Bounds on BLiH⁷⁺ (line with spacings R and 2R, R = 0.8 bohr) carried over from other molecules

Two electrons move in the continuum around fixed nuclei: B, Li and H lie on a line in that order, with spacings R and 2R, where R = 0.8. In atomic units Ĥ = h₁ + h₂ + 1/r₁₂, with h = −∇²/2 − 5/r_B − 3/r_Li − 1/r_H. Energies omit the nuclear repulsion, 15/0.8 + 3/1.6 + 5/2.4 ≈ 22.708. The point group is C∞v, of whose rotations about the z axis only multiples of 45° are used to sort the states. How well do certified results for other charges and sizes bound the energy E of its lowest singlet and triplet, with no new integral?

Bounds are rounded outwards (lower ones down, upper ones up), with L/κ and its weighted sum rounded down. Percentages come from the printed numbers.

Let another molecule have the certified lower bound L, and fit on some of these centres when enlarged κ times. Scaling gives κT − ΣZ/r + 1/r₁₂ ≥ L/κ with its charges Z, where T is the kinetic energy. From a library of solved molecules of comparable charge and size, a linear program picks some, with weights w that use no more repulsion than Ĥ has (Σw ≤ 1), and leave a share t = 1 − Σwκ ≥ 0 of T. If charges totalling z are still missing, they and tT are bounded like a hydrogenic atom, which costs z²/t for singlets and 5z²/(8t) for triplets. Then E is at least Σ wL/κ less that cost. Each row names a molecule, its charges and the centres that it is put on, and κ is the first two centres' distance here over that in the molecule (rounded up if irrational).

singlets of diatomics | L | κ | Z at B | Z at Li | Z at H | L/κ | w
LiHe³⁺ (3, 2) on B, Li | −10.109 | 0.8/1.5 = 8/15 | 3 | 2 | 0 | −18.955 | 10/21
Be₂⁶⁺ (4, 4) on B, Li | −23.854 | 0.8/1 = 0.8 | 4 | 4 | 0 | −29.818 | 3/28
CB⁹⁺ (6, 5) on B, Li | −51.191 | 0.8/0.6 = 4/3 | 6 | 5 | 0 | −38.394 | 1/42
N₂¹²⁺ (7, 7) on B, H | −57.682 | 2.4/1.5 = 1.6 | 7 | 0 | 7 | −36.052 | 1/7
OC¹²⁺ (8, 6) on B, Li | −84.816 | 0.8/0.5 = 1.6 | 8 | 6 | 0 | −53.010 | 0.25
weighted sum |  | 1 | 5 | 3 | 1 | −31.5380 | 1

No charge is missing, so E ≥ −31.5380.

singlets of up to three centres | L | κ | Z at B | Z at Li | Z at H | L/κ | w
BeHe₂⁶⁺ (4, 2, 2) on B, Li, H | −19.172 | 0.8/1 = 0.8 | 4 | 2 | 2 | −23.965 | 0.5
BLi⁶⁺ (5, 3) on B, Li | −29.883 | 0.8/0.8 = 1 | 5 | 3 | 0 | −29.883 | 1/3
OC¹²⁺ (8, 6) on B, Li | −84.816 | 0.8/0.5 = 1.6 | 8 | 6 | 0 | −53.010 | 1/6
weighted sum |  | 1 | 5 | 3 | 1 | −30.7785 | 1

No charge is missing, so E ≥ −30.7785. From above, the library's best singlet trial function for this shape, that of BeHe₂⁶⁺ (4, 2, 2) on B, Li, H, with κ = 0.8, has T ≤ 13.254, 1/r₁₂ ≤ 2.114 and Σ1/r ≥ 7.172 at B, 2.237 at Li and 0.687 at H, so E ≤ 13.254/0.8² + (2.114 − 5·7.172 − 3·2.237 − 0.687)/0.8 ≤ −30.720.

triplets of diatomics | L | κ | Z at B | Z at Li | Z at H | L/κ | w
Li₂⁴⁺ (3, 3) on B, Li | −12.860 | 0.8/1.25 = 0.64 | 3 | 3 | 0 | −20.094 | 0.125
Be₂⁶⁺ (4, 4) on B, Li | −22.842 | 0.8/1 = 0.8 | 4 | 4 | 0 | −28.553 | 1/3
BLi⁶⁺ (5, 3) on B, H | −19.815 | 2.4/2.5 = 0.96 | 5 | 0 | 3 | −20.641 | 1/3
N₂¹²⁺ (7, 7) on B, Li | −73.831 | 0.8/0.5 = 1.6 | 7 | 7 | 0 | −46.145 | 1/24
OC¹²⁺ (8, 6) on B, Li | −74.797 | 0.8/0.5 = 1.6 | 8 | 6 | 0 | −46.749 | 1/6
weighted sum |  | 1 | 5 | 3 | 1 | −28.6240 | 1

No charge is missing, so E ≥ −28.6240.

triplets of up to three centres | L | κ | Z at B | Z at Li | Z at H | L/κ | w
LiHeH⁴⁺ (3, 2, 1) on B, Li, H | −10.092 | 0.8/1.25 = 0.64 | 3 | 2 | 1 | −15.769 | 5/24
BeHe₂⁶⁺ (4, 2, 2) on B, Li, H | −16.109 | 0.8/1 = 0.8 | 4 | 2 | 2 | −20.137 | 1/3
BeLiH⁶⁺ (4, 3, 1) on B, Li, H | −19.027 | 0.8/1 = 0.8 | 4 | 3 | 1 | −23.784 | 0.125
NBe⁹⁺ (7, 4) on B, Li | −48.038 | 0.8/0.6 = 4/3 | 7 | 4 | 0 | −36.029 | 0.125
OB¹¹⁺ (8, 5) on B, Li | −66.849 | 0.8/0.5 = 1.6 | 8 | 5 | 0 | −41.781 | 5/24
weighted sum |  | 1 | 5 | 3 | 1 | −26.1786 | 1

No charge is missing, so E ≥ −26.1786. From above, the library's best triplet trial function for this shape, that of LiHeH⁴⁺ (3, 2, 1) on B, Li, H, with κ = 0.64, has T ≤ 7.405, 1/r₁₂ ≤ 0.752 and Σ1/r ≥ 3.873 at B, 2.979 at Li and 0.667 at H, so E ≤ 7.405/0.64² + (0.752 − 5·3.873 − 3·2.979 − 0.667)/0.64 ≤ −26.010.

Solving this system directly shows the losses. In brackets is each bound's distance from the direct upper bound, relative to the ionization energy (the ion's ground energy, from a separate trial function, less this level's upper bound: −16.801 + 30.746 = 13.945 for ¹Σ⁺, −16.801 + 26.097 = 9.296 for ³Σ⁺):

spin | direct enclosure | direct, without electron repulsion | carried lower bounds | carried upper bound
singlet | [−30.7465873, −30.7465547] | −33.606 (21%) | −31.5380 (5.7%), −30.7785 (0.23%) | −30.720 (0.19%)
triplet | [−26.0972641, −26.0971891] | −27.341 (13%) | −28.6240 (27%), −26.1786 (0.88%) | −26.010 (0.94%)

The carried bounds alone put the triplet at least 4.5414 above the singlet.